Ground-state bootstrap of a triangle of quartic oscillators

On the whole of ℝ³, with ħ = 1, H = ½(p_x² + p_y² + p_z²) + V and
  V = 0.5(x² + y² + z²) + (x⁴ + y⁴ + z⁴) + 0.1[(x − y)⁴ + (x − z)⁴ + (y − z)⁴].
Bound the ground energy E₀ on both sides.

Bounds, including derived ones, are rounded outwards (lower ones down, upper ones up). Widths and growth factors come from the printed numbers, and keep two significant digits.

Expanded, V = 1.2x⁴ − 0.4x³y − 0.4x³z + 0.6x²y² + 0.6x²z² − 0.4xy³ − 0.4xz³ + 1.2y⁴ − 0.4y³z + 0.6y²z² − 0.4yz³ + 1.2z⁴ + 0.5x² + 0.5y² + 0.5z². The ground state is invariant under (x, y, z) → (−x, −y, −z), (y, z) → (z, y) and (x, y) → (y, x). The partial derivatives of V are
  V_x = 4.8x³ − 1.2x²y − 1.2x²z + 1.2xy² + 1.2xz² − 0.4y³ − 0.4z³ + x
  V_y = −0.4x³ + 1.2x²y − 1.2xy² + 4.8y³ − 1.2y²z + 1.2yz² − 0.4z³ + y
  V_z = −0.4x³ + 1.2x²z − 1.2xz² − 0.4y³ + 1.2y²z − 1.2yz² + 4.8z³ + z
Stationarity, ⟨[H, O]⟩ = 0, gives
  O = xp_x: ⟨p_x²⟩ = 4.8⟨x⁴⟩ − 1.2⟨x³y⟩ − 1.2⟨x³z⟩ + 1.2⟨x²y²⟩ + 1.2⟨x²z²⟩ − 0.4⟨xy³⟩ − 0.4⟨xz³⟩ + ⟨x²⟩
So E₀ = ⟨ε⟩, with ε = 3.6x⁴ − 1.2x³y − 1.2x³z + 1.8x²y² + 1.8x²z² − 1.2xy³ − 1.2xz³ + 3.6y⁴ − 1.2y³z + 1.8y²z² − 1.2yz³ + 3.6z⁴ + x² + y² + z².

Every state has ⟨O†O⟩ ≥ 0, and the ground state also has ⟨O†[H, O]⟩ ≥ 0, as O cannot lower its energy. For O = ∂_x + W, with a polynomial W, these are ⟨P⟩ ≥ 0 and ⟨N⟩ ≥ 0, where
  P = xV_x + W² − W_x, N = ½V_xx − 2WV_x + 0.5|∇W|², and likewise in the other variables.

From below:
  O = ∂_x + 1.7x − 0.1y − 0.1z: P₁ = 4.8x⁴ − 1.2x³y − 1.2x³z + 1.2x²y² + 1.2x²z² − 0.4xy³ − 0.4xz³ + 3.89x² − 0.34xy − 0.34xz + 0.01y² + 0.02yz + 0.01z² − 1.7
  O = ∂_y − 0.1x + 1.7y − 0.1z: P₂ = −0.4x³y + 1.2x²y² − 1.2xy³ + 4.8y⁴ − 1.2y³z + 1.2y²z² − 0.4yz³ + 0.01x² − 0.34xy + 0.02xz + 3.89y² − 0.34yz + 0.01z² − 1.7
  O = ∂_z − 0.1x − 0.1y + 1.7z: P₃ = −0.4x³z + 1.2x²z² − 1.2xz³ − 0.4y³z + 1.2y²z² − 1.2yz³ + 4.8z⁴ + 0.01x² + 0.02xy − 0.34xz + 0.01y² − 0.34yz + 3.89z² − 1.7
  ε − 0.5P₁ − 0.5P₂ − 0.5P₃ = 1.2x⁴ − 0.4x³y − 0.4x³z + 0.6x²y² + 0.6x²z² − 0.4xy³ − 0.4xz³ + 1.2y⁴ − 0.4y³z + 0.6y²z² − 0.4yz³ + 1.2z⁴ − 0.955x² + 0.33xy + 0.33xz − 0.955y² + 0.33yz − 0.955z² + 2.55
This equals 2.12 + vᵀGv, where the positive pivots of G's Gaussian elimination show that it is a sum of squares:
  v = (z², yz, y², xz, xy, x², 1), G = [1.2, −0.2, 0.23, −0.2, −0.12, 0.23, −0.4775; −0.2, 0.14, −0.2, 0.12, 0.12, −0.12, 0.165; 0.23, −0.2, 1.2, −0.12, −0.2, 0.23, −0.4775; −0.2, 0.12, −0.12, 0.14, 0.12, −0.2, 0.165; −0.12, 0.12, −0.2, 0.12, 0.14, −0.2, 0.165; 0.23, −0.12, 0.23, −0.2, −0.2, 1.2, −0.4775; −0.4775, 0.165, −0.4775, 0.165, 0.165, −0.4775, 0.43], pivots ≈ 1.2, 0.11, 0.91, 0.034, 0.021, 0.73, 0.015
Hence E₀ ≥ 2.12.

From above:
  O = ∂_x + 2.7x: N₄ = −25.92x⁴ + 6.48x³y + 6.48x³z − 6.48x²y² − 6.48x²z² + 2.16xy³ + 2.16xz³ + 1.8x² − 1.2xy − 1.2xz + 0.6y² + 0.6z² + 4.145
  O = ∂_y + 2.7y: N₅ = 2.16x³y − 6.48x²y² + 6.48xy³ − 25.92y⁴ + 6.48y³z − 6.48y²z² + 2.16yz³ + 0.6x² − 1.2xy + 1.8y² − 1.2yz + 0.6z² + 4.145
  O = ∂_z + 2.7z: N₆ = 2.16x³z − 6.48x²z² + 6.48xz³ + 2.16y³z − 6.48y²z² + 6.48yz³ − 25.92z⁴ + 0.6x² − 1.2xz + 0.6y² − 1.2yz + 1.8z² + 4.145
  −ε − 0.2N₄ − 0.2N₅ − 0.2N₆ = 1.584x⁴ − 0.528x³y − 0.528x³z + 0.792x²y² + 0.792x²z² − 0.528xy³ − 0.528xz³ + 1.584y⁴ − 0.528y³z + 0.792y²z² − 0.528yz³ + 1.584z⁴ − 1.6x² + 0.48xy + 0.48xz − 1.6y² + 0.48yz − 1.6z² − 2.487
This equals −3.38 + vᵀGv:
  v = (z², yz, y², xz, xy, x², 1), G = [1.584, −0.264, 0.32, −0.264, −0.1, 0.32, −0.8; −0.264, 0.152, −0.264, 0.1, 0.1, −0.1, 0.24; 0.32, −0.264, 1.584, −0.1, −0.264, 0.32, −0.8; −0.264, 0.1, −0.1, 0.152, 0.1, −0.264, 0.24; −0.1, 0.1, −0.264, 0.1, 0.152, −0.264, 0.24; 0.32, −0.1, 0.32, −0.264, −0.264, 1.584, −0.8; −0.8, 0.24, −0.8, 0.24, 0.24, −0.8, 0.893], pivots ≈ 1.6, 0.11, 1.1, 0.075, 0.049, 0.84, 0.026
Hence E₀ ≤ 3.38.

Give weight 1 to x, y and z and weight 2 to each momentum. Both conditions, for all O up to a total weight, and stationarity, for products of two such O, form a semidefinite program in the moments. Its least and greatest ⟨H⟩ bound E₀, and its duals are checked exactly. The width between the bounds is relative to the zero-point energy, E₀ − min V ≈ 2.61.

constraints | free moments | lower | upper | width | seconds
⟨V⟩ with position moments only | 6 | 0 | none | — | 0.03
weight 2, without ⟨O†[H, O]⟩ ≥ 0 | 6 | 2.16 | none | — | 0.04
weight 2 (13 operators) | 6 | 2.16 | 3.30 | 0.44 | 0.07
weight 3 (32 operators) | 15 | 2.6027 | 2.647 | 0.017 | 0.2
weight 4 (71 operators) | 29 | 2.605759 | 2.60625 | 1.9×10⁻⁴ | 0.7
weight 5 (140 operators) | 54 | 2.60577184 | 2.60577227 | 1.6×10⁻⁷ | 4

Trial states give E₀ ≤ 2.618 (Hartree product) and E₀ ≤ 2.60577188 (24 oscillator states a variable). The bootstrap's upper bound passes the first at weight 4.

With constraints left out at weight 4, each bound's distance from the opposite end of the best interval, [2.60577184, 2.60577188], grows by the factor in brackets:

restriction | lower | upper
momenta appear in no product | 2.5964 (×730) | 3.28 (×1400)
no O above weight 2 mixes variables | 2.579 (×2100) | 2.650 (×92)
no O above weight 2 mixes three variables | 2.605758 (×1.1) | 2.60626 (×1.0)
⟨O†O⟩ only without momenta | 2.24 (×28000) | 2.688 (×170)
⟨O†O⟩ only to weight 3 | 2.6029 (×220) | 2.6157 (×21)

The same constraints bound other means. The further columns are uncertified.

mean of | certified at weight 4 | a loose optimum at weight 2, without ⟨O†[H, O]⟩ ≥ 0 | Hartree product state
x² | [0.23576, 0.23602] | 0.2901 | 0.23
xy | [0.01362, 0.01375] | 0.013 | 0 within 10⁻⁴
x⁴ | [0.15460, 0.15478] | 0.08787 | 0.15
p_x² | [1.07944, 1.07974] | 0.86 | 1.09

The loose optimum has ⟨x⁴⟩/⟨x²⟩² = 1.04, while the true ratio is in [2.775, 2.785]. O = x + 0.93y + 0.93z − 0.07x³ − 0.01x²y − 0.01x²z − 0.02xy² − 0.02xz² has zero mean, ⟨O[H, O]⟩ ≤ 1.3042 and ⟨O²⟩ ≥ 0.6869, so E₁ − E₀ ≤ 1.899 (diagonalization gives 1.892). The harmonic approximation min V + ½Σω, with min V ≈ 0 and ω ≈ 1, 1, 1, gives 1.5, which is provably too low.